Free energy of a spin-1/2 Heisenberg cluster of seven sites

Quantum spins a, b, c, d, e, f, g of size 1/2 have H = ΣJ S·S′ = a·b + c·d + 2 (b·f + b·g + c·f + c·g + d·e + f·g). With ħ and Boltzmann's constant 1, bound F = −T ln Z at T = 2.

Bounds are rounded outwards (lower ones down, upper ones up), and the gaps between them come from the printed numbers.

There are 2⁷ = 128 states. With X = S(S + 1) = 3/4, the means mₙ of Hⁿ over them are m₁ = 0, m₂ = ΣJ²XX′/3 = (2×(3/4)² + 6×4×(3/4)²)/3 = 39/8 and, with two triangles, bfg and cfg, m₃ = (2/3)ΣΠ(JX) − ΣJ³XX′/6 = (2/3)(2×27/8) − (225/8)/6 = −3/16. Exact integer traces give the next ones as 405/8, −285/8, 89697/128, −329595/256.

Adding angular momenta, a·b ≥ −3/4, 2 (b·f + b·g + f·g) ≥ −3/2, c·d ≥ −3/4, 2 c·(f + g) ≥ −2 and 2 d·e ≥ −3/2, so H ≥ −13/2. Parallel spins give the ceiling 7/2.

Z/128 is the mean over the spectrum of φ(x) = exp(−(1/2)x), whose derivatives alternate in sign. A Gauss, Radau or Lobatto rule replaces the spectrum by a few weighted nodes with the same first K moments. It fixes none, one or both of those two ends as nodes, and the others are the roots of an orthogonal polynomial. By Hermite's remainder it overestimates Z if it has a node at −13/2, and otherwise underestimates it.
K = 2: Radau gives (3/29) φ(−13/2) + (26/29) φ(3/4) ≈ 2.668 + 0.616, so F ≥ −12.083.
   Radau gives (98/137) φ(−39/28) + (39/137) φ(7/2) ≈ 1.4354 + 0.0495, so F ≤ −10.494.
K = 3: Lobatto gives (213/5920) φ(−13/2) + 0.7290 φ(−21/26) + 0.2350 φ(7/2) ≈ 0.9279 + 1.0917 + 0.0408, so F ≥ −11.150.
   Gauss, from the roots of 104x² + 4x − 507, gives 0.4956 φ(−2.227) + 0.5044 φ(2.189) ≈ 1.509 + 0.169, so F ≤ −10.739.
K = 4: Radau, from the roots of 1404x² − 1300x − 5829, gives 0.01639 φ(−13/2) + 0.57527 φ(−1.6265) + 0.4083 φ(2.552) ≈ 0.423 + 1.297 + 0.114, so F ≥ −10.918.
   Radau, from the roots of 284x² + 740x − 369, gives 0.28177 φ(−3.0339) + 0.5401 φ(0.4283) + (677/3800) φ(7/2) ≈ 1.284 + 0.436 + 0.031, so F ≤ −10.824.
K = 5: Lobatto, from the roots of 13640x² + 19794x − 30441, gives 0.007731 φ(−13/2) + 0.38735 φ(−2.3864) + 0.4455 φ(0.9352) + 0.1594 φ(7/2) ≈ 0.1994 + 1.2773 + 0.2791 + 0.0277, so F ≥ −10.862.
   Gauss, from the roots of x³ + 1.22016x² − 10.3377x − 5.76076, gives 0.1616 φ(−3.631) + 0.5407 φ(−0.5382) + 0.2977 φ(2.949) ≈ 0.993 + 0.708 + 0.068, so F ≤ −10.844.
K = 6: Radau, from the roots of x³ + 0.06523x² − 9.268x − 0.9659, gives 0.003929 φ(−13/2) + 0.2428 φ(−3.024) + 0.48867 φ(−0.10426) + 0.2646 φ(3.063) ≈ 0.1013 + 1.1013 + 0.5148 + 0.0572, so F ≥ −10.852.
   Radau, from the roots of x³ + 3.5982x² − 4.1414x − 8.8506, gives 0.096273 φ(−4.082) + 0.4725 φ(−1.251) + 0.29755 φ(1.734) + 0.13368 φ(7/2) ≈ 0.741 + 0.883 + 0.125 + 0.023, so F ≤ −10.848.

Twenty traces took <0.01 s. Gaps are relative to −T ln 128 − F, which is 1.15 at the last row's midpoint.
K | F ≥ | F ≤ | gap
6 | −10.8513 | −10.8485 | 0.24%
7 | −10.84975 | −10.84934 | 0.036%
8 | −10.849512 | −10.849459 | 0.0046%
9 | −10.8494814 | −10.8494751 | 0.00055%
10 | −10.84947705 | −10.84947649 | 4.9×10⁻⁵%
For the lower bound at K = 6, the bond-by-bond floor −21/2 gives −10.8556, and the floor −5.14 from a certified diagonalization gives −10.8501.

The susceptibility has χT = tr M²e^(−H/T)/Z, with M = ΣSᶻ. The same rules bound that trace, on the spectrum weighted by M², and it is divided by the opposite bound on Z. The mean of M² over all states is ΣX/3 = 7/4, that of M²H is (2/9)ΣJXX′ = 7/4, and higher powers of H give 305/32, 1261/64, 3065/32, 6871/32. With K = 12:
T | F ≥ | F ≤ | χT ≥ | χT ≤
8 | −39.120 | −39.119 | 1.540 | 1.541
4 | −20.008 | −20.007 | 1.354 | 1.355
2 | −10.850 | −10.849 | 1.055 | 1.056
1 | −6.884 | −6.883 | 0.666 | 0.667
1/2 | −5.595 | −5.592 | 0.331 | 0.337